Raising a lower bound with dressed operators: 6 electrons in 7 orbitals of vinyl acetate with its O3–C4–C5–H10 dihedral at 150°

Vinyl acetate (C₄H₆O₂, SMILES C=COC(C)=O, with its heavy atoms numbered from the left), turned about its C4–C5 bond so that the dihedral O3–C4–C5–H10 is 150° (from 59°). Bond lengths in Å: C4–C5 1.50; C4–O6 1.20. We keep 6 electrons in 7 localized RHF/6-31G orbitals, and freeze the other 40. Filled in the mean field: 1 = σ(C4–C5), 2 = π(C4–O6), 3 = p(O6). Empty: 4 = π*(C4–O6), 5 = σ*(C4–C5), 6 = outer p(O6), 7 = outer p′(O6). Outer orbitals lie beyond the valence shells.

Let a_p and b_p remove an up and a down electron from orbital p, and E_pq = a_p†a_q + b_p†b_q. Then H = Σ h_pq E_pq + ½ Σ (pq|rs) (E_pq E_rs − δ_qr E_ps) is defined by these rounded integrals, with h_pq = h_qp and (pq|rs) = (qp|rs) = (rs|pq). Any others are set to zero. That can drop small repulsion integrals. With that and the rounding, this H is only a model of the active space. Energies are in millihartree.
h11 = −2820, h22 = −2986, h33 = −3022, h44 = −2421, h55 = −1818, h66 = −1442, h77 = −1474, h12 = −1, h13 = −120, h15 = −275, h16 = 37, h17 = 1, h23 = 1, h24 = 221, h25 = 1, h26 = −4, h27 = 448, h34 = −1, h35 = 79, h36 = 465, h37 = 2, h46 = 3, h47 = −192, h56 = −38, h67 = 1
(11|11) = 708, (11|22) = 349, (11|33) = 305, (11|44) = 453, (11|55) = 638, (11|66) = 289, (11|77) = 286, (22|22) = 599, (22|33) = 592, (22|44) = 505, (22|55) = 348, (22|66) = 506, (22|77) = 546, (33|33) = 736, (33|44) = 464, (33|55) = 312, (33|66) = 611, (33|77) = 560, (44|44) = 546, (44|55) = 442, (44|66) = 410, (44|77) = 434, (55|55) = 625, (55|66) = 292, (55|77) = 287, (66|66) = 547, (66|77) = 497, (77|77) = 546
(12|12) = 11, (14|14) = 32, (15|15) = 153, (23|23) = 28, (24|24) = 145, (25|25) = 8, (26|26) = 12, (27|27) = 100, (34|34) = 12, (35|35) = 16, (36|36) = 134, (37|37) = 15, (45|45) = 27, (47|47) = 68, (56|56) = 11, (67|67) = 25
(11|15) = 31, (11|16) = −22, (11|24) = 94, (11|27) = −40, (11|35) = 35, (11|36) = −21, (11|47) = −34, (11|56) = −34, (22|13) = 17, (22|15) = 73, (22|24) = −106, (22|27) = −116, (22|35) = −36, (22|36) = −126, (22|47) = 88, (22|56) = 24, (33|13) = 18, (33|15) = 53, (33|24) = −151, (33|27) = −132, (33|35) = −63, (33|36) = −178, (33|47) = 114, (33|56) = 43, (44|13) = 12, (44|15) = 108, (44|16) = −14, (44|24) = 20, (44|27) = −95, (44|35) = −9, (44|36) = −85, (44|47) = 20, (55|15) = 9, (55|16) = −19, (55|24) = 82, (55|27) = −44, (55|35) = 34, (55|36) = −28, (55|47) = −28, (55|56) = −30, (66|13) = 15, (66|15) = 46, (66|24) = −114, (66|27) = −98, (66|35) = −48, (66|36) = −126, (66|47) = 86, (66|56) = 32, (77|13) = 13, (77|15) = 50, (77|24) = −130, (77|27) = −100, (77|35) = −42, (77|36) = −118, (77|47) = 95, (77|56) = 28
(12|14) = 18, (12|25) = 9, (12|45) = 16, (13|15) = 16, (14|17) = −8, (14|25) = 15, (14|45) = 28, (14|57) = −8, (15|16) = −15, (15|24) = 33, (15|27) = −18, (15|36) = −12, (15|47) = −14, (23|34) = −16, (23|67) = 22, (24|27) = 55, (24|35) = 35, (24|36) = 67, (24|47) = −83, (24|56) = −27, (25|45) = 13, (26|37) = 13, (27|35) = 18, (27|36) = 88, (27|47) = −62, (27|56) = −14, (34|67) = −12, (35|36) = 29, (35|47) = −21, (35|56) = −10, (36|47) = −66, (36|56) = −25, (37|46) = −8, (47|56) = 20

E₀ is the lowest energy of this finite-basis H for 6 electrons with total spin 0. ⟨H⟩ is linear in the moments γ_pq = ⟨E_pq⟩ and Γ(pq|rs) = ⟨E_pq E_rs⟩ − δ_qr γ_ps, the spin-free one- and two-electron reduced density matrices (RDMs). As H is real, we can take the state to be real, with γ_pq = γ_qp and Γ(pq|rs) = Γ(rs|pq) = Γ(qp|sr). Minimizing ⟨H⟩ over all values of the moments that meet a chosen set of necessary conditions is a semidefinite program, and gives a lower bound (the variational 2-RDM method, or bootstrap).

Our operators are the excitations E_pq, the triplet excitations M_pq = √6 b_p†a_q, the singlet pairs S_pq = b_q a_p + b_p a_q, the triplet pairs T_pq = √6 a_q a_p, the hole pairs S† and T†, and c_p = √2 a_p and c†. The square roots only clear fractions. Averaging a state over all directions of its spin leaves γ and Γ unchanged, so we always do so, for trial states too. Then γ and Γ determine the averages of our operators' products. Normal ordering gives
⟨E_pq†E_rs⟩ = δ_pr γ_qs + Γ(qp|rs)
⟨M_pq†M_rs⟩ = 3δ_pr γ_qs − Γ(qp|rs) − 2Γ(qs|rp)
⟨S_pq†S_rs⟩ = Γ(pr|qs) + Γ(ps|qr)
⟨T_pq†T_rs⟩ = Γ(pr|qs) − Γ(ps|qr)
⟨c_p†c_q⟩ = γ_pq
For holes, replace γ_pq by 2δ_pq − γ_pq, and add 2δ_pq w_rs + 2δ_rs w_pq − δ_ps w_rq − δ_rq w_ps to each Γ(pq|rs), where w = δ − γ.

The N-representability conditions that we impose are:
- Sum rules, two for the number of electrons and one for the total spin: Σ γ_pp = 6, Σ_r Γ(pq|rr) = 5γ_pq and Σ_r Γ(pr|rq) = −γ_pq.
- Box bounds: 0 ≤ γ_pp ≤ 2, 0 ≤ Γ(pp|qq) ≤ 4, and any other γ is within ±1 and Γ within ±2.
- ⟨A†A⟩ ≥ 0 for each single operator A above.
- The square O†O has ⟨O†O⟩ ≥ 0 for every real combination O of the operators in a chosen basis, so that their moment matrix ⟨A†B⟩ is positive semidefinite. It has a block for each type of operator, and the constant 1 counts as type E. Complete blocks give the P (S, T), Q (S†, T†) and G (E, M) conditions.

This H is small enough to diagonalize, so we do that first. To make a trial state, we take the main kets of the exact lowest state, and optimize and round their amplitudes. This trial state, which we don't normalize, gives an upper bound. In its kets, pq creates the singlet pair a_p†b_q† + a_q†b_p†, and pp creates a_p†b_p†.
ψ = 500|11 22 33⟩ − 70|11 33 44⟩ − 39|22 33 55⟩ − 23|11 22 66⟩ − 14|11 33 77⟩ − 13|11 24 36⟩ + 12|11 24 33⟩ − 12|11 33 47⟩ − 11|11 27 36⟩ − 9|11 24 35⟩ − 9|22 33 44⟩ + 8|12 33 45⟩ + 6|33 44 55⟩ − 5|11 22 56⟩ − 4|11 22 44⟩ + 4|11 44 66⟩ + 4|15 27 33⟩ − 4|16 22 33⟩ + 3|11 22 35⟩ + 3|11 22 36⟩ − 3|11 22 55⟩ − 3|11 22 77⟩ + 3|11 23 67⟩ − 3|11 27 33⟩ − 3|11 27 35⟩ + 3|11 35 44⟩ − 3|15 24 33⟩ + 3|22 33 56⟩ − 2|11 36 47⟩ + 2|11 47 66⟩ + 2|15 22 36⟩ + 2|15 33 44⟩ + 2|22 33 47⟩ + |27 36 55⟩
Its energy is U ≈ −10773.677, and its correlation energy, counted from its first ket, is 67. The orbitals hold 1.99, 1.95, 1.99, 0.05, 0.02, 0.01 and 0.01 electrons, each rounded separately. By the gap we mean U minus the lower bound, and by a gain or loss a rise or fall of the lower bound. We also solve with complete blocks beforehand, and use that bound and E₀ to judge our progress and decide when to stop.

We start with the operators that come nearest to annihilating ψ, those whose ⟨A†A⟩ in ψ is under 0.3 times its average over all states with this number and spin:
Block E: all but the constant, E11, E22, E33, E41, E42, E43, E51, E52, E53, E61, E62, E63, E71, E72 and E73
Block M: all but M41, M42, M43, M51, M52, M53, M61, M62, M63, M71, M72 and M73
Block S: all but S11, S12, S13, S22, S23 and S33
Block S†: all but S44†, S45†, S46†, S47†, S55†, S56†, S57†, S66†, S67† and S77†
Block T: all but T12, T13 and T23
Block T†: all but T45†, T46†, T47†, T56†, T57† and T67†
Block c: c4, c5, c6, c7
Block c†: c1†, c2†, c3†
The bound is then −13679.

The solver's cost grows with the size of the moment matrix, so here we add dressed operators: fixed combinations of up to 4 terms, each of which takes only one row. To find candidates, we take the matrix that each block would have if it were complete, as 1 − θ times its value at the minimizer plus θ times its value in ψ. We search it for small submatrices with a negative eigenvalue, and round the lowest eigenvectors of the most promising. There are three ways to use each: imposing only its own square, adding it to the basis as one operator, so that it can mix with the others in its block, and adding each of its terms separately. Each way includes the one before. At each step we try each candidate as one operator, and keep the one that gains most. Afterwards we compare the three ways for the winner and a random sample of the others. Choices are made before rounding, and ties or very near ties are broken arbitrarily. Gains, losses and computed bounds follow from the rounded gaps, so a very small gain or loss shows as zero. Moments, matrix entries, weights and other diagnostics are each rounded from unrounded values, so they can disagree in the last digits, or show as zero when small. Numbers are computed in floating point unless they are called proved. Proved bounds are rounded outwards, and the windows between them come from the printed numbers, as do percentages. By the minimizer we mean the optimal moments, taken near their analytic centre if they aren't unique.

The dual solution is a certificate: it writes ⟨H⟩ as the bound plus nonnegative terms, such as weighted squares. A term's slack is its value in ψ, so the slacks add up to the gap and show where the bound, or ψ, falls short. In a tight certificate, an operator's square can therefore have a large weight only if the operator nearly annihilates ψ. A certificate's split into squares isn't unique, so squares that we quote in different places can come from different splits.

Step 1. The gap is 2905. We try 36 candidates, and show 5.
Terms with most slack, taking at most one from each block: 176(2 + Γ(27|36)) has 335; 153(2 + Γ(15|15)) has 283; 134(2 + Γ(36|36)) has 256.
The off-diagonal moments that lower the minimizer's energy most, relative to ψ, are Γ(24|33) = 2 (0.08 in ψ; coefficient −302 in ⟨H⟩, counting every term with this moment), γ15 = 1 (0.00 in ψ; coefficient −550 in ⟨H⟩), Γ(27|33) = 2 (−0.02 in ψ; coefficient −264 in ⟨H⟩) and Γ(22|36) = 2 (0.02 in ψ; coefficient −252 in ⟨H⟩).
The minimizer has γ15 = 1 (0.00 in ψ; coefficient −550 in ⟨H⟩), γ25 = −1 (0.00 in ψ; coefficient 2 in ⟨H⟩), γ26 = 1 (0.00 in ψ; coefficient −8 in ⟨H⟩), γ11 = 2, γ12 = 0, γ16 = −1, γ22 = 2, γ55 = 0, γ56 = 0 and γ66 = 0. For O = c5 − c6 − 0.6 c1 + 0.6 c2,
⟨O†O⟩ = γ55 + γ66 + 0.36γ11 + 0.36γ22 − 2γ56 − 1.2γ15 + 1.2γ25 + 1.2γ16 − 1.2γ26 − 0.72γ12 = 1.44 (diagonal) − 4.80 (cross terms) = −3.36, against 1.4 in ψ.
θ | O | ⟨O†O⟩ | in ψ | gain from its square | as one operator | as separate terms
0.7 | E24 + 0.9 E36 + 0.5 E42 + 0.5 E63 | −6.6 | 0.55 | 465 | 1256 | 1816
0.7 | M24 + 0.9 M27 − 0.5 M42 − 0.5 M72 | −20 | 1.9 | 382 | 517 | 879
0 | S22† + S33† + 0.8 S44† + 0.8 S55† | −20 | 4.2 | 60 | 217 | 693
0 | T36 + T37 − 0.6 T13 + 0.6 T23 | −10 | 4.2 | 10 | 47 | 93
0 | c5 − c6 − 0.6 c1 + 0.6 c2 | −3.4 | 1.4 | 5 | 24 | 69
We keep E24 + 0.9 E36 + 0.5 E42 + 0.5 E63. Since E36 takes an electron from the nearly empty outer p(O6), it nearly annihilates ψ, and its square averages to only 0.015 there.

Step 2. The gap is 1649. We try 34 candidates, and show 4.
Terms with most slack: 153(2 + Γ(15|15)) has 283; 100(2 + Γ(27|27)) has 195; 98(2 + Γ(24|24)) has 170.
Off the diagonal, the energy is lowered most by γ15 = 1.00 (0.00 in ψ; coefficient −550 in ⟨H⟩), Γ(27|36) = −2 (−0.10 in ψ; coefficient 176 in ⟨H⟩) and Γ(15|15) = −2 (−0.15 in ψ; coefficient 153 in ⟨H⟩).
The minimizer has γ17 = −1 (0.00 in ψ; coefficient 2 in ⟨H⟩), γ11 = 1.98 and γ77 = 0.02. For O = c1† − 0.4 c7†,
⟨O†O⟩ = [2 − γ11] + 0.16[2 − γ77] + 0.8γ17 = 0.02 + 0.32 − 0.80 = −0.46, against 0.33 in ψ.
θ | O | ⟨O†O⟩ | in ψ | gain from its square | as one operator | as separate terms
0.7 | E24 + 0.9 E35 + 0.6 E42 | −3.8 | 0.38 | 42 | 560 | 560
0 | M15 + M24 − 0.8 M42 − 0.8 M51 | −31 | 5.4 | 253 | 414 | 740
0.7 | T15† + 0.9 T17† − 0.7 T23† + 0.3 T57† | −3.7 | 0.57 | 4 | 4 | 4
0 | c1† − 0.4 c7† | −0.46 | 0.33 | 2 | 2 | 2
We keep E24 + 0.9 E35 + 0.6 E42. Since E35 puts an electron into the nearly full p(O6), it nearly annihilates ψ, and its square averages to only 0.0034 there.

Step 3. The gap is 1089. We try 34 candidates, and show 5.
Terms with most slack: 153(2 + Γ(15|15)) has 283; 100(2 + Γ(27|27)) has 195.
Off the diagonal, the energy is lowered most by γ15 = 1.00 (0.00 in ψ; coefficient −550 in ⟨H⟩), Γ(15|15) = −2 (−0.15 in ψ; coefficient 153 in ⟨H⟩) and Γ(27|27) = −2 (−0.05 in ψ; coefficient 100 in ⟨H⟩).
The minimizer has Γ(15|15) = −2 (−0.15 in ψ; coefficient 153 in ⟨H⟩), Γ(11|11) = 1.92 and Γ(55|55) = 0.01. For O = S55 + 0.6 S11,
⟨O†O⟩ = 2Γ(55|55) + 0.72Γ(11|11) + 2.4Γ(15|15) = 0.02 + 1.38 − 4.80 = −3.40, against 1.1 in ψ.
θ | O | ⟨O†O⟩ | in ψ | gain from its square | as one operator | as separate terms
0 | M25 − 0.6 M52 | −5.2 | 2.1 | 11 | 120 | 120
0 | S55 + 0.6 S11 | −3.4 | 1.1 | 216 | 421 | 421
0.7 | S55 + 0.9 S44 + 0.5 S11 + 0.4 S33 | −12 | 1.3 | 111 | 190 | 508
0 | S11† − 0.6 S47† − 0.6 S56† | −8.2 | 1.4 | 55 | 66 | 98
0 | c7 + 0.4 c1 | −0.46 | 0.32 | 1 | 4 | 4
We keep S55 + 0.6 S11.

Step 4. The gap is 668. We try 27 candidates, and show 5.
Off the diagonal, the energy is lowered most by Γ(27|27) = −2 (−0.05 in ψ; coefficient 100 in ⟨H⟩), Γ(24|33) = 0.49 (0.08 in ψ; coefficient −302 in ⟨H⟩) and Γ(27|35) = −2 (−0.02 in ψ; coefficient 36 in ⟨H⟩).
The minimizer has Γ(26|37) = −2 (0.03 in ψ; coefficient 26 in ⟨H⟩) and Γ(26|26) = −2 (0.00 in ψ; coefficient 12 in ⟨H⟩). For A = E26, B = E37, C = E62 and D = E73,
⟨A†A⟩ = γ66 + Γ(26|62) = 0.01
⟨A†B⟩ = Γ(26|73) = 0.00, ⟨B†B⟩ = γ77 + Γ(37|73) = 0.03
⟨A†C⟩ = Γ(26|26) = −2, ⟨B†C⟩ = Γ(26|37) = −2, ⟨C†C⟩ = γ22 + Γ(26|62) = 1.87
⟨A†D⟩ = Γ(26|37) = −2, ⟨B†D⟩ = Γ(37|37) = −2, ⟨C†D⟩ = Γ(26|73) = 0.00, ⟨D†D⟩ = γ33 + Γ(37|73) = 1.90
So O = A + B + 0.8C + 0.8D has ⟨O†O⟩ = −10, against 2.6 in ψ.
θ | O | ⟨O†O⟩ | in ψ | gain from its square | as one operator | as separate terms
0 | E26 + E37 + 0.8 E62 + 0.8 E73 | −10 | 2.6 | 80 | 99 | 101
0 | E27 + 0.6 E72 | −1.6 | 0.65 | 134 | 342 | 342
0.7 | S77 + 0.3 S22 + 0.3 S33 | −4.1 | 0.63 | 51 | 141 | 319
0.7 | S33† + 0.3 S44† + 0.3 S77† | −4.1 | 0.69 | 41 | 238 | 247
0.7 | T57 − 0.5 T45 − 0.1 T12 − 0.1 T23 | −0.76 | 0.10 | 0 | 1 | 60
We keep E27 + 0.6 E72.

Step 5. The gap is 326. We try 25 candidates, and show 6.
Slack in each block or other part of the certificate, leaving out any that rounds to zero: box bounds 238, E 47, M 7, S 20, S† 8, T 2, T† 4.
Terms with most slack: 30(2 + Γ(14|25)) has 59; 26(2 + Γ(26|37)) has 53; 16(2 + Γ(35|35)) has 32.
The minimizer has Γ(26|26) = −2 (0.00 in ψ; coefficient 12 in ⟨H⟩) and Γ(37|37) = −2 (−0.01 in ψ; coefficient 15 in ⟨H⟩). For A = M26, B = M37, C = M62 and D = M73,
⟨A†A⟩ = 3γ66 − 2Γ(22|66) − Γ(26|62) = 0.08
⟨A†B⟩ = −2Γ(23|76) − Γ(26|73) = 0.01, ⟨B†B⟩ = 3γ77 − 2Γ(33|77) − Γ(37|73) = 0.07
⟨A†C⟩ = −3Γ(26|26) = 6, ⟨B†C⟩ = −Γ(26|37) − 2Γ(27|36) = 2.06, ⟨C†C⟩ = 3γ22 − 2Γ(22|66) − Γ(26|62) = 5.65
⟨A†D⟩ = −Γ(26|37) − 2Γ(27|36) = 2.06, ⟨B†D⟩ = −3Γ(37|37) = 6, ⟨C†D⟩ = −2Γ(23|76) − Γ(26|73) = 0.01, ⟨D†D⟩ = 3γ33 − 2Γ(33|77) − Γ(37|73) = 5.71
So O = A + B − 0.7C − 0.7D has ⟨O†O⟩ = −17, against 5.3 in ψ.
θ | O | ⟨O†O⟩ | in ψ | gain from its square | as one operator | as separate terms
0.7 | E26 + E37 + 0.5 E62 + 0.5 E73 | −7.0 | 1.0 | 87 | 99 | 100
0.7 | E37 + 0.3 E62 + 0.3 E73 | −2.0 | 0.37 | 50 | 99 | 100
0 | E25 + 0.6 E41 | −1.7 | 0.68 | 43 | 56 | 56
0 | M26 + M37 − 0.7 M62 − 0.7 M73 | −17 | 5.3 | 47 | 66 | 88
0.7 | S55 + 0.8 S44 + 0.5 S33 + 0.4 S22 | −9.2 | 1.3 | 52 | 120 | 139
0.7 | T23† + 0.3 T34† + 0.1 T67† | −0.31 | 0.10 | 37 | 42 | 42
We keep S55 + 0.8 S44 + 0.5 S33 + 0.4 S22.

Step 6. The gap is 205.6. We try 24 candidates, and show 5.
Terms with most slack: 30(2 + Γ(14|25)) has 59; 26(2 + Γ(26|37)) has 53; the square of E24 + 0.62 E36 + 0.55 E35 + 0.54 E15 + … with weight 150 has 20.
Off the diagonal, the energy is lowered most by Γ(14|25) = −2 (−0.02 in ψ; coefficient 30 in ⟨H⟩), Γ(26|37) = −2 (0.03 in ψ; coefficient 26 in ⟨H⟩) and Γ(24|33) = 0.22 (0.08 in ψ; coefficient −302 in ⟨H⟩).
The minimizer has Γ(14|25) = −2 (−0.02 in ψ; coefficient 30 in ⟨H⟩), Γ(11|22) = 3.71, Γ(12|21) = −1.82, Γ(15|24) = −0.28, Γ(44|55) = 0.06 and Γ(45|54) = −0.04. For O = S45 + 0.7 S12,
⟨O†O⟩ = [Γ(44|55) + Γ(45|54)] + 0.49[Γ(11|22) + Γ(12|21)] + 1.4[Γ(14|25) + Γ(15|24)] = 0.02 + 0.93 − 3.19 = −2.24, against 0.85 in ψ.
θ | O | ⟨O†O⟩ | in ψ | gain from its square | as one operator | as separate terms
0 | E25 + 0.6 E41 | −1.7 | 0.68 | 43.1 | 56.6 | 56.6
0 | E25 − 0.6 E52 | −1.7 | 0.70 | 6.9 | 62.5 | 62.5
0.7 | E25 − 0.6 E14 − 0.4 E52 + 0.2 E41 | −2.9 | 0.38 | 17.4 | 56.4 | 67.9
0 | S45 + 0.7 S12 | −2.2 | 0.85 | 46.9 | 61.1 | 61.1
0.7 | T23† + 0.1 T67† | −0.27 | 0.10 | 29.1 | 42.3 | 42.3
We keep E25 − 0.6 E52.

Step 7. The gap is 143.1. We try 15 candidates, and show 6.
Terms with most slack: 26(2 + Γ(26|37)) has 53; the square of E24 + 0.56 E36 + 0.55 E15 + 0.5 E35 + … with weight 156 has 19.
Off the diagonal, the energy is lowered most by Γ(26|37) = −2 (0.03 in ψ; coefficient 26 in ⟨H⟩), Γ(15|15) = −0.40 (−0.15 in ψ; coefficient 153 in ⟨H⟩), Γ(24|24) = −0.46 (−0.27 in ψ; coefficient 145 in ⟨H⟩) and Γ(24|33) = 0.16 (0.08 in ψ; coefficient −302 in ⟨H⟩).
The minimizer has Γ(26|37) = −2 (0.03 in ψ; coefficient 26 in ⟨H⟩), γ33 = 1.90, γ77 = 0.03, Γ(22|77) = 0.01, Γ(27|36) = −0.03, Γ(27|72) = 0.00, Γ(33|66) = 0.01 and Γ(36|63) = 0.01. For O = M27 − 0.5 M63,
⟨O†O⟩ = [3γ77 − 2Γ(22|77) − Γ(27|72)] + 0.25[3γ33 − 2Γ(33|66) − Γ(36|63)] + [2Γ(26|37) + Γ(27|36)] = 0.07 + 1.42 − 4.03 = −2.54, against 1.5 in ψ.
θ | O | ⟨O†O⟩ | in ψ | gain from its square | as one operator | as separate terms
0 | E37 + 0.6 E62 | −1.7 | 0.74 | 36.7 | 47.4 | 47.4
0 | M27 − 0.5 M63 | −2.5 | 1.5 | 33.0 | 52.1 | 52.1
0.7 | M27 + M36 − 0.3 M63 − 0.2 M72 | −3.9 | 0.53 | 49.4 | 54.4 | 54.8
0.7 | M27 − 0.2 M63 | −1.3 | 0.23 | 42.5 | 52.1 | 52.1
0 | T67 + 0.3 T23 | −0.69 | 0.60 | 29.5 | 41.6 | 41.6
0.7 | T23† + 0.1 T67† | −0.29 | 0.10 | 30.7 | 43.0 | 43.0
We keep M27 + M36 − 0.3 M63 − 0.2 M72.

If a square averages to −v at the minimizer, forcing it up to zero should raise the bound by about kv²/2, where k is its stiffness. A new operator often gains more than that, since it allows other squares too. One extra solve gives the stiffness of every square: 1/k = gᵀ(∇²Φ)⁻¹g, where g is the gradient of that average with respect to the independent moments, and Φ = −μ Σ log det is the interior-point solver's barrier, summed over the blocks and scalar inequalities, at the central path's point with μ = gap/200. These estimates can be a poor guide, so we leave them out at steps where box bounds account for much of the gap, and out of a step's table if that has an estimate far above the gap.

Step 8. The gap is 88.7. We try 20 candidates, and show 6.
Slack by part: E 43, M 12, S 21, S† 7, T 2, T† 4.
Terms with most slack: the square of E24 + 0.62 E15 + 0.51 E36 + 0.48 E35 + … with weight 149 has 20; the square of S55 + 0.25 S11 + 0.24 S44 − 0.16 S56 + … with weight 150 has 17.
The minimizer has Γ(35|63) = 0.016 (0.003 in ψ; coefficient 58 in ⟨H⟩) and Γ(33|66) = 0.0029 (0.0057 in ψ). For A = T36, B = T35 and C = T13,
⟨A†A⟩ = Γ(33|66) − Γ(36|63) = 0.0032
⟨A†B⟩ = Γ(33|56) − Γ(35|63) = −0.0203, ⟨B†B⟩ = Γ(33|55) − Γ(35|53) = 0.131
⟨A†C⟩ = Γ(13|36) − Γ(16|33) = 0.102, ⟨B†C⟩ = Γ(13|35) − Γ(15|33) = 0.13, ⟨C†C⟩ = Γ(11|33) − Γ(13|31) = 5.52
So O = A + 0.2B − 0.02C has ⟨O†O⟩ = −0.0026, against 0.0018 in ψ.
θ | O | ⟨O†O⟩ | in ψ | k | kv²/2 | gain from its square | as one operator | as separate terms
0 | E24 + 0.9 E11 − 0.9 E33 + 0.3 E42 | −0.34 | 0.10 | 100 | 5.8 | 11.5 | 34.3 | 36.6
0.7 | E24 + 0.9 E11 − 0.9 E33 + 0.2 E42 | −0.31 | 0.054 | 110 | 5.3 | 11.2 | 34.3 | 36.6
0 | S22† + 0.2 S44† | −0.18 | 0.023 | 210 | 3.4 | 5.0 | 8.8 | 8.8
0 | T36 + 0.2 T35 − 0.02 T13 | −0.0026 | 0.0018 | 14000 | <0.1 | 0.1 | 0.2 | 0.2
0.7 | T36 + 0.12 T35 − 0.01 T13 | −0.0016 | 0.00039 | 21000 | <0.1 | 0.1 | 0.2 | 0.2
0 | T23† + 0.4 T34† + 0.06 T45† − 0.05 T57† | −0.022 | 0.034 | 960 | 0.2 | 0.4 | 2.2 | 2.2
We keep E24 + 0.9 E11 − 0.9 E33 + 0.3 E42. To see why E24 and E42 go together, note that E24|11 33 44⟩ = E42|11 22 33⟩. These kets have amplitudes −70 and 500 in ψ, so they cancel in E24 + 0.14 E42. Its square averages to 0.013 in ψ, against 0.051 for E24 alone.

Step 9. The gap is 54.4. We try 19 candidates, and show 6.
Slack by part: E 29, M 5, S 12, S† 5, T 1, T† 2.
Terms with most slack: the square of E24 + 0.9 E15 + 0.44 E35 − 0.43 E56 + … with weight 142 has 14; the square of S55 + 0.34 S44 + 0.19 S16 + 0.18 S11 + … with weight 184 has 8; the square of S22† − 0.64 S24† − 0.33 S15† + 0.2 S33† + … with weight 47 has 3.7.
Off the diagonal, the energy is lowered most by Γ(22|36) = 0.20 (0.02 in ψ; coefficient −252 in ⟨H⟩), Γ(24|33) = 0.19 (0.08 in ψ; coefficient −302 in ⟨H⟩), Γ(33|36) = 0.10 (0.01 in ψ; coefficient −356 in ⟨H⟩) and Γ(24|24) = −0.48 (−0.27 in ψ; coefficient 145 in ⟨H⟩).
The minimizer has Γ(24|24) = −0.48 (−0.27 in ψ; coefficient 145 in ⟨H⟩), Γ(22|22) = 1.86 (1.94 in ψ), Γ(34|34) = 0.22 (−0.02 in ψ; coefficient 12 in ⟨H⟩), γ22 = 1.922, γ33 = 1.96, γ44 = 0.09, Γ(23|23) = 0.01, Γ(33|33) = 1.93 and Γ(44|44) = 0.02. For O = S22† − 0.5 S33† + 0.3 S44†,
⟨O†O⟩ = [4 − 4γ22 + 2Γ(22|22)] + 0.25[4 − 4γ33 + 2Γ(33|33)] + 0.09[4 − 4γ44 + 2Γ(44|44)] − 2Γ(23|23) + 1.2Γ(24|24) − 0.6Γ(34|34) = 0.03 + 0.01 + 0.33 − 0.02 − 0.58 − 0.13 = −0.36, against 0.12 in ψ.
θ | O | ⟨O†O⟩ | in ψ | k | kv²/2 | gain from its square | as one operator | as separate terms
0.7 | M24 + 0.6 M15 − 0.2 M42 − 0.1 M51 | −0.62 | 0.029 | 58 | 11 | 13.4 | 14.1 | 16.3
0 | S44 + 0.2 S22 | −0.19 | 0.016 | 180 | 3.2 | 5.3 | 10.3 | 10.3
0 | S22† − 0.5 S33† + 0.3 S44† | −0.36 | 0.12 | 44 | 2.9 | 3.6 | 9.0 | 9.0
0.7 | S22† − 0.4 S33† + 0.2 S44† | −0.28 | 0.025 | 100 | 3.9 | 5.4 | 9.0 | 9.0
0 | T23† + 0.04 T45† + 0.04 T46† | −0.015 | 0.0080 | 1600 | 0.2 | 0.3 | 0.8 | 0.8
0.7 | T23† + 0.03 T46† + 0.02 T45† − 0.02 T67† | −0.016 | 0.0013 | 2400 | 0.3 | 0.6 | 0.9 | 1.1
We keep M24 + 0.6 M15 − 0.2 M42 − 0.1 M51. Note that M15|22 33 55⟩ = −M51|11 22 33⟩. These kets have amplitudes −39 and 500 in ψ, so they cancel in M15 − 0.078 M51. Its square averages to 0.0020 in ψ, against 0.038 for M15 alone.

Step 10. The gap is 40.3. We try 25 candidates, and show 5.
Slack by part: E 18.8, M 6.0, S 10.2, S† 3.2, T 0.7, T† 1.4.
Terms with most slack: the square of E15 − 0.52 E27 − 0.44 E56 − 0.34 E36 + … with weight 191 has 8; the square of S55 + 0.3 S44 + 0.19 S11 − 0.17 S56 + … with weight 174 has 8; the square of S24† − 0.65 S22† + 0.62 S15† − 0.23 S33† + … with weight 46 has 1.8.
The minimizer has Γ(15|35) = 0.29 (0.00 in ψ; coefficient 0 in ⟨H⟩). For A = E15, B = E35, C = E51 and D = E53,
⟨A†A⟩ = γ55 + Γ(15|51) = 0.039
⟨A†B⟩ = Γ(15|53) = −0.001, ⟨B†B⟩ = γ55 + Γ(35|53) = 0.04
⟨A†C⟩ = Γ(15|15) = −0.29, ⟨B†C⟩ = Γ(15|35) = 0.29, ⟨C†C⟩ = γ11 + Γ(15|51) = 1.95
⟨A†D⟩ = Γ(15|35) = 0.29, ⟨B†D⟩ = Γ(35|35) = −0.03, ⟨C†D⟩ = γ13 + Γ(15|53) = 0.00, ⟨D†D⟩ = γ33 + Γ(35|53) = 1.94
So O = A − 0.7B + 0.2C − 0.2D has ⟨O†O⟩ = −0.11, against 0.11 in ψ.
θ | O | ⟨O†O⟩ | in ψ | k | kv²/2 | gain from its square | as one operator | as separate terms
0 | E15 − 0.7 E35 + 0.2 E51 − 0.2 E53 | −0.11 | 0.11 | 12 | 0.1 | 0.1 | 8.6 | 15.3
0 | E35 − 0.6 E24 − 0.2 E51 | −0.070 | 0.073 | 35 | 0.1 | 0.1 | 11.3 | 11.3
0 | E11 − E22 − 0.6 E44 + 0.6 E55 | −0.088 | 0.030 | 310 | 1.2 | 2.4 | 5.2 | 7.6
0 | M15 − 0.8 M35 − 0.3 M51 + 0.2 M53 | −0.40 | 0.52 | 0.80 | 0.1 | 0.1 | 1.1 | 3.1
0 | T67 − 0.6 T46 − 0.05 T23 | −0.0091 | 0.0014 | 1700 | 0.1 | 0.1 | 0.8 | 0.8
We keep E35 − 0.6 E24 − 0.2 E51.

Step 11. The gap is 29.01. We try 22 candidates, and show 5.
Terms with most slack: the square of E36 + 0.81 E27 + 0.73 E35 + 0.62 E24 + … with weight 193 has 6; the square of S55 + 0.61 S44 + 0.38 S24 − 0.29 S56 + … with weight 76 has 4.2.
The minimizer has Γ(14|14) = −0.21 (−0.03 in ψ; coefficient 32 in ⟨H⟩), Γ(24|24) = −0.326 (−0.27 in ψ; coefficient 145 in ⟨H⟩), Γ(27|27) = −0.11 (−0.05 in ψ; coefficient 100 in ⟨H⟩), Γ(11|11) = 1.95, Γ(12|12) = 0.00, Γ(17|17) = 0.01, Γ(22|22) = 1.91, Γ(44|44) = 0.059, Γ(47|47) = 0.000 and Γ(77|77) = 0.003. For O = S44 + 0.7 S77 + 0.2 S22 + 0.1 S11,
⟨O†O⟩ = 2Γ(44|44) + 0.98Γ(77|77) + 0.08Γ(22|22) + 0.02Γ(11|11) + 2.8Γ(47|47) + 0.8Γ(24|24) + 0.4Γ(14|14) + 0.56Γ(27|27) + 0.28Γ(17|17) + 0.08Γ(12|12) = 0.313 (diagonal) − 0.404 (cross terms) = −0.091, against 0.035 in ψ.
θ | O | ⟨O†O⟩ | in ψ | k | kv²/2 | gain from its square | as one operator | as separate terms
0 | E24 + 0.2 E42 + 0.1 E53 − 0.05 E22 | −0.018 | 0.027 | 1800 | 0.29 | 0.49 | 6.64 | 7.48
0 | S44 + 0.7 S77 + 0.2 S22 + 0.1 S11 | −0.091 | 0.035 | 170 | 0.70 | 1.10 | 2.77 | 2.77
0.7 | S22† + 0.7 S11† + 0.2 S44† | −0.17 | 0.029 | 200 | 2.9 | 3.01 | 3.93 | 3.93
0 | T67 − 0.8 T45 − 0.1 T23 | −0.022 | 0.024 | 510 | 0.12 | 0.22 | 0.95 | 0.95
0 | T23† + 0.06 T45† + 0.03 T46† | −0.026 | 0.014 | 1900 | 0.64 | 0.89 | 1.19 | 1.20
We keep E24 + 0.2 E42 + 0.1 E53 − 0.05 E22.

Step 12. The gap is 22.37. We try 20 candidates, and show 6.
θ | O | ⟨O†O⟩ | in ψ | k | kv²/2 | gain from its square | as one operator | as separate terms
0 | M14 − 0.1 M41 | −0.043 | 0.043 | 320 | 0.30 | 0.28 | 1.00 | 1.00
0 | S44 + 0.2 S22 + 0.1 S11 | −0.032 | 0.042 | 430 | 0.22 | 0.23 | 2.27 | 2.27
0 | S11† + 0.7 S22† + 0.2 S44† + 0.1 S55† | −0.21 | 0.034 | 130 | 2.9 | 2.55 | 4.79 | 6.67
0.7 | S11† + 0.1 S55† + 0.04 S44† | −0.068 | 0.0046 | 2000 | 4.6 | 3.92 | 5.43 | 6.67
0.7 | T23† + 0.03 T45† + 0.03 T46† − 0.02 T67† | −0.019 | 0.0021 | 3800 | 0.69 | 0.75 | 0.96 | 1.07
0 | T23† + 0.05 T45† + 0.03 T46† | −0.018 | 0.010 | 2700 | 0.44 | 0.58 | 0.81 | 0.82
We keep S11† + 0.1 S55† + 0.04 S44†. Note that S11†|22 33 55⟩ = S55†|11 22 33⟩. These kets have amplitudes −39 and 500 in ψ, so they cancel in S11† + 0.078 S55†. Its square averages to 0.0019 in ψ, against 0.026 for S11† alone.

Step 13. The gap is 16.94. We try 21 candidates, and show 5.
θ | O | ⟨O†O⟩ | in ψ | k | kv²/2 | gain from its square | as one operator | as separate terms
0 | E14 + 0.9 E34 + 0.1 E43 | −0.015 | 0.019 | 310 | 0.03 | 0.07 | 0.77 | 0.77
0.7 | E11 − E22 + E55 − 0.9 E44 | −0.055 | 0.016 | 350 | 0.53 | 0.97 | 2.35 | 3.09
0.7 | M25 + 0.6 M34 − 0.04 M41 − 0.04 M43 | −0.046 | 0.0079 | 410 | 0.43 | 0.74 | 1.04 | 1.26
0 | S44 + 0.9 S77 + 0.2 S22 + 0.1 S13 | −0.055 | 0.027 | 0.33 | <0.01 | 0.00 | 0.27 | 1.33
0.7 | S77 + 0.6 S44 + 0.12 S22 | −0.025 | 0.0014 | 430 | 0.13 | 0.20 | 1.11 | 1.11
We keep E11 − E22 + E55 − 0.9 E44. The sum E22 + E44 counts the electrons in π(C4–O6) and π*(C4–O6) together, and that number fluctuates much less than its parts: its variance is 0.0087 in ψ, against 0.083 for E44 alone.

Step 14. The gap is 14.59. We try 21 candidates, and show 6.
Terms with most slack: the square of E36 + 0.92 E27 + 0.56 E24 + 0.44 E35 + … with weight 262 has 2.2; the square of S55 + 0.93 S44 + 0.8 S77 + 0.66 S16 + … with weight 23 has 1.4; the square of M24 − 0.81 M56 − 0.52 M66 − 0.51 M33 + … with weight 32 has 1.1.
θ | O | ⟨O†O⟩ | in ψ | k | kv²/2 | gain from its square | as one operator | as separate terms
0.7 | E26 + 0.8 E25 − 0.06 E43 − 0.03 E73 | −0.016 | 0.0016 | 3600 | 0.46 | 0.67 | 1.02 | 1.13
0.7 | M27 + 0.7 M24 − 0.13 M42 − 0.05 M72 | −0.035 | 0.0024 | 480 | 0.29 | 0.39 | 0.65 | 1.18
0.7 | S77 + 0.7 S44 + 0.14 S22 | −0.030 | 0.0022 | 360 | 0.16 | 0.24 | 1.24 | 1.24
0 | S77 + 0.8 S44 + 0.2 S22 | −0.032 | 0.016 | 220 | 0.11 | 0.16 | 1.24 | 1.24
0.7 | S77 + 0.9 S44 − 0.5 S66 + 0.16 S22 | −0.054 | 0.0022 | 210 | 0.31 | 0.47 | 1.24 | 1.24
0 | T36 − 0.04 T13 | −0.0087 | 0.0066 | 7800 | 0.30 | 0.32 | 0.98 | 0.98
We keep S77 + 0.7 S44 + 0.14 S22. Note that S44|11 33 44⟩ = S22|11 22 33⟩. These kets have amplitudes −70 and 500 in ψ, so they cancel in S44 + 0.14 S22. Its square averages to 0.0021 in ψ, against 0.078 for S44 alone.

Step 15. The gap is 13.35. We try 21 candidates, and show 6.
Slack by part: E 6.3, M 2.5, S 2.3, S† 1.1, T 0.7, T† 0.5.
θ | O | ⟨O†O⟩ | in ψ | k | kv²/2 | gain from its square | as one operator | as separate terms
0 | E25 + 0.6 E26 − 0.1 E43 + 0.04 E41 | −0.013 | 0.012 | 1800 | 0.15 | 0.25 | 0.83 | 1.20
0.7 | E25 + E26 − 0.06 E43 − 0.02 E73 | −0.015 | 0.0015 | 2900 | 0.33 | 0.53 | 0.76 | 0.94
0.7 | E25 + 0.9 E26 − 0.06 E43 | −0.014 | 0.0024 | 3400 | 0.33 | 0.49 | 0.84 | 0.84
0.7 | S45 − 0.3 S57 + 0.05 S12 + 0.02 S23 | −0.0081 | 0.00057 | 7800 | 0.26 | 0.34 | 0.66 | 1.19
0.7 | T67 − 0.5 T45 − 0.04 T23 | −0.0090 | 0.00083 | 3800 | 0.15 | 0.23 | 0.36 | 0.36
0 | T36 + 0.2 T15 − 0.05 T13 | −0.013 | 0.011 | 5300 | 0.45 | 0.42 | 1.21 | 1.21
We keep T36 + 0.2 T15 − 0.05 T13.

Step 16. The gap is 12.14. We try 21 candidates, and show 5.
θ | O | ⟨O†O⟩ | in ψ | k | kv²/2 | gain from its square | as one operator | as separate terms
0.7 | E25 + 0.4 E26 − 0.04 E43 + 0.02 E41 | −0.0085 | 0.0013 | 8200 | 0.30 | 0.51 | 0.64 | 1.04
0 | M34 + 0.9 M25 − 0.1 M43 − 0.07 M41 | −0.047 | 0.057 | 68 | 0.08 | 0.12 | 0.44 | 0.46
0.7 | M34 − 0.03 M52 − 0.03 M62 | −0.010 | 0.0021 | 1800 | 0.09 | 0.17 | 0.56 | 0.71
0 | S33† + 0.9 S22† + 0.2 S44† | −0.044 | 0.035 | 130 | 0.13 | 0.17 | 0.53 | 0.53
0.7 | T23† + 0.03 T45† + 0.03 T46† − 0.02 T67† | −0.016 | 0.0021 | 3400 | 0.44 | 0.75 | 0.92 | 1.10
We keep T23† + 0.03 T45† + 0.03 T46† − 0.02 T67†. Note that T23†|11 24 36⟩ = T46†|11 22 33⟩. These kets have amplitudes −13 and 500 in ψ, so they cancel in T23† + 0.026 T46†. Its square averages to 0.0058 in ψ, against 0.010 for T23† alone.

Step 17. The gap is 11.22. We try 18 candidates, and show 5.
θ | O | ⟨O†O⟩ | in ψ | k | kv²/2 | gain from its square | as one operator | as separate terms
0 | E14 + 0.7 E34 + 0.1 E41 + 0.1 E43 | −0.013 | 0.032 | 170 | 0.01 | 0.02 | 0.30 | 0.88
0.7 | S45 + 0.9 S67 + 0.06 S12 + 0.06 S23 | −0.027 | 0.0015 | 440 | 0.16 | 0.20 | 0.63 | 1.21
0 | S67 + 0.06 S23 | −0.0056 | 0.0014 | 11000 | 0.17 | 0.27 | 0.73 | 0.73
0 | S45 + 0.1 S12 + 0.04 S23 | −0.0072 | 0.0088 | 4300 | 0.11 | 0.16 | 0.66 | 1.21
0 | T23† + 0.05 T45† + 0.02 T46† − 0.02 T67† | −0.0016 | 0.0075 | 11000 | 0.01 | 0.03 | 0.17 | 0.18
We keep S67 + 0.06 S23.

Step 18. The gap is 10.49. We try 18 candidates, and show 5.
Terms with most slack: the square of E45 + 0.61 E57 + 0.46 E21 + 0.37 E36 + … with weight 86 has 1.1; the square of M66 + 0.89 M44 + 0.85 M77 + 0.67 M22 + … with weight 51 has 0.8.
θ | O | ⟨O†O⟩ | in ψ | k | kv²/2 | gain from its square | as one operator | as separate terms
0 | E25 − 0.4 E17 − 0.06 E43 + 0.04 E41 | −0.010 | 0.0057 | 23 | <0.01 | 0.00 | 0.44 | 0.77
0.7 | M25 + 0.5 M34 − 0.03 M41 − 0.03 M43 | −0.016 | 0.0042 | 730 | 0.09 | 0.13 | 0.29 | 0.30
0 | S45 + 0.07 S12 | −0.0047 | 0.0029 | 8800 | 0.10 | 0.12 | 0.48 | 0.48
0.7 | S45 + 0.05 S12 + 0.02 S23 | −0.0053 | 0.00065 | 12000 | 0.17 | 0.21 | 0.48 | 0.48
0 | S33† + 0.7 S22† + 0.1 S44† + 0.1 S66† | −0.042 | 0.018 | 340 | 0.30 | 0.30 | 0.70 | 0.83
We keep S33† + 0.7 S22† + 0.1 S44† + 0.1 S66†.

With 18 dressed operators, the bound is −10783.47 and the gap is 9.79. We stop here to keep the program small. The operators' squares alone would leave a gap of 1454, and their separate terms (24 new operators) would leave 8.52.
For comparison, a greedy search with up to 18 plain operators picks these, with the gap after each: E63 → 1854; E42 → 1089; S11 → 668; E72 → 326; S33 → 235.4; E62 → 164.7; E52 → 97.7; E11 and E33 → 60.9; S22 → 47.0; E51 → 35.0; the constant → 26.76; E53 → 20.68; S23 → 16.28; S12 → 13.02; M42 and M51 → 11.67; T13 → 10.96.

Completing every block, which gives all of P, Q and G, would leave a gap of 6.22. Adding the T1 and T2 conditions as well, ⟨O†O + OO†⟩ ≥ 0 for every cubic O, would leave 0.864.

The sum-of-squares certificate for the conditions that we chose, rounded to rational numbers and verified in exact arithmetic, proves E₀ ≥ −10783.48. These are some of its main squares:
weight | operator | slack
450 | E36 + 0.45 E27 + 0.23 E35 + 0.12 E11 + … | 0.6
352 | E15 + 0.16 E24 − 0.12 E16 + 0.09 E51 + … | 0.3
226 | E27 + 0.36 E24 − 0.18 E47 + 0.14 E36 + … | 0.4
95 | M44 + 0.8 M77 + 0.67 M22 + 0.66 M66 + … | 0.5
92 | E24 + 0.83 E11 + 0.73 E55 + 0.63 E35 + … | 0.7
86 | S55 − 0.55 S56 − 0.4 S15 + 0.17 S16 + … | 0.2

With the trial state, we have proved −10783.48 ≤ E₀ ≤ −10773.67, a window of 9.81, or 15% of ψ's correlation energy. Our earlier diagonalization gave E₀ ≈ −10774.44, so the lower bound is off by 9.04 and the upper by 0.77.